Boundary terms in a cluster bound for the extended Hubbard model of poly(butadiynylene p-phenylene)

An infinite chain of C10H4 units is modelled by one π orbital on each of the sites A, B, C, D, E, F, G, L, M, O (carbon). Each cell's bonds, with the far end's cell offset in brackets, are of five types:
  α: A–B, C–D, with t = 3
  β: E–F, E–O, G–L, L–M, with t = 2.4
  γ: F–G, M–O, with t = 2.4
  δ: B–C, with t = 2.2
  ζ: D–E, L–A(1), with t = 2.2
Coordination numbers are 2 for A, B, C, D, F, G, M and O, and 3 for E and L.

  H = Σ_bonds [−t T_ij + V q_i q_j] + Σ_sites (U/2) q_i²,

with T_ij = Σ_σ (c†_iσ c_jσ + h.c.) and q_i = n_i − 1. Here V = 3 and U = 10. Energies are in eV. There is n = 1 electron per site, and e is the ground-state energy per site.

Take the clusters I = C0 D0 E0 F0 G0 and II = A0 B0 C0 D0 E0, with sites numbered 1 to 5 in that order. Sites are named by position, so B1 is site B of cell 1. Which equalities between the means of equivalent operators raise their lower bound on e most, starting from equal weights?

Bounds are rounded outwards (lower ones down, upper ones up). Gaps and percentages come from the printed numbers.

Averaging a ground state over the lattice's symmetries keeps its energy and gives equivalent terms equal means. The equivalent sites are A ~ D, B ~ C, E ~ L and F ~ G ~ M ~ O. So if a cluster operator h has the same total coefficient, for each type of term, as one cell of H, then 10e = ⟨h⟩, which is at least the lowest level λ of h over all sectors of particle number and Sᶻ. Particle–hole symmetry makes a chemical potential unnecessary. A cluster's means refer to the lowest state of h, or to a mixture if there are several. Cluster I has the bonds α 12, β 34, γ 45, ζ 23. Cluster II has the bonds α 12 34, δ 23, ζ 45. Equal weights on all their symmetric copies give
  h on I = −3 T_12 − 9.6 T_34 − 4.8 T_45 − (44/15) T_23 + 5(q_1² + q_2²) + (20/3) q_3² + 10(q_4² + q_5²) + 3 q_1 q_2 + 12 q_3 q_4 + 6 q_4 q_5 + 4 q_2 q_3,
  h on II = −1.5(T_12 + T_34) − 2.2 T_23 − (22/15) T_45 + 2.5(q_1² + q_2² + q_3² + q_4²) + (10/3) q_5² + 1.5(q_1 q_2 + q_3 q_4) + 3 q_2 q_3 + 2 q_4 q_5,
and, adding the two λ, e ≥ −2.8116. The largest sector has 100 states. Some of the means that should agree are (uncertified)
  q_2² in I 0.270, q_1² in II 0.114, q_4² in II 0.275;
  q_1² in I 0.257, q_2² in II 0.401, q_3² in II 0.384;
  q_3² in I 0.440, q_5² in II 0.222;
  q_4² in I 0.445, q_5² in I 0.053;
  T_12 in I 1.711, T_12 in II 0.815, T_34 in II 0.656;
  q_1 q_2 in I −0.249, q_1 q_2 in II −0.083, q_3 q_4 in II −0.077;
  T_23 in I 0.345, T_45 in II 1.551;
  q_2 q_3 in I −0.044, q_4 q_5 in II −0.205.

Upper bounds come from trial states. Uncorrelated sites, filled at random so as to minimize just the on-site terms, have energy 0. A Hartree–Fock state (local spins up to 0.31, hardly any net spin) gives e ≤ −1.6278. Matrix-product states of bond dimension 16, 40 and 100 give e ≤ −1.8967, −1.9237 and −1.9258. A gap is the distance from a lower bound to −1.9258, relative to the energy 1.9258 gained over the uncorrelated sites.

If operators O₁ and O₂ are equivalent in the lattice, a multiple of O₁ − O₂ may be added to h, and the best one forces ⟨O₁⟩ = ⟨O₂⟩. We write S_i for the spin at i and Y_ij = Σ_σ (c†_iσ c_jσ + h.c.)(n_i,−σ − n_j,−σ)². For the five types of operator whose means disagree most, among simple ones on up to three orbitals, imposing just the most violated relation gives
  Y_45 in II − Y_23 in I, with mean 1.279: e ≥ −2.7390;
  Y_12 in I − Y_34 in II, with mean 1.229: e ≥ −2.7267;
  T_45 in II − T_23 in I, with mean 1.206: e ≥ −2.7475;
  T_12 in I − T_34 in II, with mean 1.055: e ≥ −2.7460;
  q_3² T_12 in I − q_5² T_34 in II, with mean 0.625: e ≥ −2.7163.
Each step below makes such trials and keeps the best, reoptimizing all coefficients. An arrow is a translation, and ~ another symmetry.
step | O₁ | O₂ | their sites | ⟨O₁⟩, ⟨O₂⟩ before | both after | lower bound | its rise as a share of the starting gap
1 | q_3² T_12 in I | q_5² T_34 in II | E0 C0 D0 → E0 C0 D0 | 0.749, 0.124 | 0.519 | −2.7163 | 11%
2 | T_45 in II | T_23 in I | D0 E0 → D0 E0 | 1.662, 0.369 | 0.531 | −2.6253 | 10%
3 | q_4² in I | q_5² in I | F0 ~ G0 | 0.410, 0.067 | 0.333 | −2.3839 | 27%
4 | q_3² in II | q_1² in I | C0 → C0 | 0.401, 0.175 | 0.295 | −2.3532 | 3.5%
5 | T_12 in I | T_34 in II | C0 D0 → C0 D0 | 1.556, 1.205 | 1.392 | −2.3388 | 1.6%
6 | q_4² T_23 in II | q_1² T_23 in II | D0 B0 C0 ~ A0 B0 C0 | 0.289, 0.170 | 0.241 | −2.3335 | 0.6%
7 | Y_12 in II | Y_12 in I | A0 B0 ~ C0 D0 | 1.413, 1.187 | 1.266 | −2.3286 | 0.6%
8 | q_3² in I | q_5² in II | E0 → E0 | 0.354, 0.305 | 0.347 | −2.3212 | 0.8%
9 | S_1·S_2 in I | S_1·S_2 in II | C0 D0 ~ A0 B0 | −0.355, −0.419 | −0.379 | −2.3192 | 0.2%
10 | q_2² T_34 in II | q_3² T_12 in II | B0 C0 D0 ~ C0 A0 B0 | 0.491, 0.445 | 0.459 | −2.3179 | 0.1%
11 | q_4² T_12 in II | q_1² T_34 in II | D0 A0 B0 ~ A0 C0 D0 | 0.473, 0.448 | 0.462 | −2.3174 | 0.1%
12 | S_1·S_2 in I | S_3·S_4 in II | C0 D0 → C0 D0 | −0.387, −0.402 | −0.397 | −2.3168 | 0.1%

Steps 1, 6, 7, 9, 10, 11 and 12 bring in operators that h did not contain. Rounded to three decimals, the final certificate adds to h
  0.167(q_3² T_12 in I − q_5² T_34 in II) + 0.737(T_45 in II − T_23 in I) + 9.785(q_4² in I − q_5² in I) + 4.574(q_3² in II − q_1² in I) + 1.947(T_12 in I − T_34 in II) + 0.653(q_4² T_23 in II − q_1² T_23 in II) + 0.272(Y_12 in II − Y_12 in I) + 2.991(q_3² in I − q_5² in II) + 0.185(S_1·S_2 in I − S_1·S_2 in II) + 0.527(q_2² T_34 in II − q_3² T_12 in II) + 0.665(q_4² T_12 in II − q_1² T_34 in II) + 0.927(S_1·S_2 in I − S_3·S_4 in II).
With 0, 1, 2, … electrons the lowest levels are about 60.08, 16.44, −6.04, −14.58, −17.464, −17.464, −17.464, −14.58, −6.04, 16.44, 60.08 on I; 22.92, 8.88, 0.47, −4.14, −5.704, −5.704, −5.704, −4.14, 0.47, 8.88, 22.92 on II. The proved minima give e ≥ [−17.4636 − 5.7042]/10 ≥ −2.3168.

Optimizing the weights of H's terms imposes 12 relations and gives −2.3172. Whole families, with P_ij = c†_i↑ c†_i↓ c_j↓ c_j↑ + h.c., X_ij = Σ_σ (c†_iσ c_jσ + h.c.)(n_i,−σ − ½), S_ij = ½ c†_i σ c_j + h.c. (σ being the Pauli matrices) and R_kij = c†_k↑ c†_k↓ (c_i↓ c_j↑ + c_j↓ c_i↑) + h.c., add to that:
family | more relations | lower bound | share of that gap closed
+ S_i·S_j | 5 | −2.3163 | 0.2%
+ Y_ij | 3 | −2.3167 | 0.1%
+ P_ij | 5 | −2.3168 | 0.1%
+ S_k·S_ij | 3 | −2.3169 | 0.1%
+ q_i² q_j² | 5 | −2.3169 | 0.1%
+ X_ij | 4 | −2.3170 | 0.1%
+ the families on up to two orbitals together | 24 | −2.3159 | 0.3%
+ the families on up to three orbitals together | 48 | −2.3157 | 0.4%
The single families' largest mismatches at the optimized weights are S_1·S_2 in I −0.384 against S_3·S_4 in II −0.401; Y_12 in II 1.343 against Y_12 in I 1.329; P_45 in II 0.061 against P_23 in I 0.053; S_4·S_35 in II −0.223 against S_2·S_13 in I −0.239; q_1² q_2² in II 0.220 against q_1² q_2² in I 0.217; X_53 in II 0.064 against X_31 in I 0.049.
The families q_k T_ij, q_k² S_i·S_j, q_k² T_ij, R_kij and q_i q_j, with 23 relations in all, gain next to nothing alone and have no row. The last row took 0.7 s from a warm start, and the twelve chosen relations reach 99.8% of its gain over their starting point.

The gap 0.3899 of the best bound splits among the terms of H by the difference of their uncertified means:
term | coefficient per site | mean in the bound | in the best trial state | part of the gap
q_i² on A and D | 1 | 0.3090 | 0.2880 | −0.0210
q_i² on B and C | 1 | 0.3173 | 0.2882 | −0.0291
q_i² on E and L | 1 | 0.3471 | 0.3228 | −0.0243
q_i² on F, G, M and O | 2 | 0.3326 | 0.2965 | −0.0722
T_ij on α bonds | −0.6 | 1.5147 | 1.6085 | −0.0563
q_i q_j on α bonds | 0.6 | −0.2156 | −0.2278 | −0.0073
T_ij on β bonds | −0.96 | 1.5893 | 1.1166 | 0.4538
q_i q_j on β bonds | 1.2 | −0.2485 | −0.1395 | 0.1308
T_ij on γ bonds | −0.48 | 0.8916 | 1.1889 | −0.1427
q_i q_j on γ bonds | 0.6 | −0.1157 | −0.1493 | −0.0202
T_ij on δ bonds | −0.22 | 0.8932 | 0.5504 | 0.0754
q_i q_j on δ bonds | 0.3 | −0.1062 | −0.0579 | 0.0145
T_ij on ζ bonds | −0.44 | 0.7135 | 0.5496 | 0.0721
q_i q_j on ζ bonds | 0.6 | −0.0878 | −0.0603 | 0.0165
These approximate parts add up to 0.3900.

Result: −2.3157 ≤ e ≤ −1.9258 eV, a gap of 20%. The lower bound comes from adding the families on up to three orbitals together, by a separate certificate that is not shown. The best mean-field energy found, −1.6278, is too high by 0.2980 to 0.6879.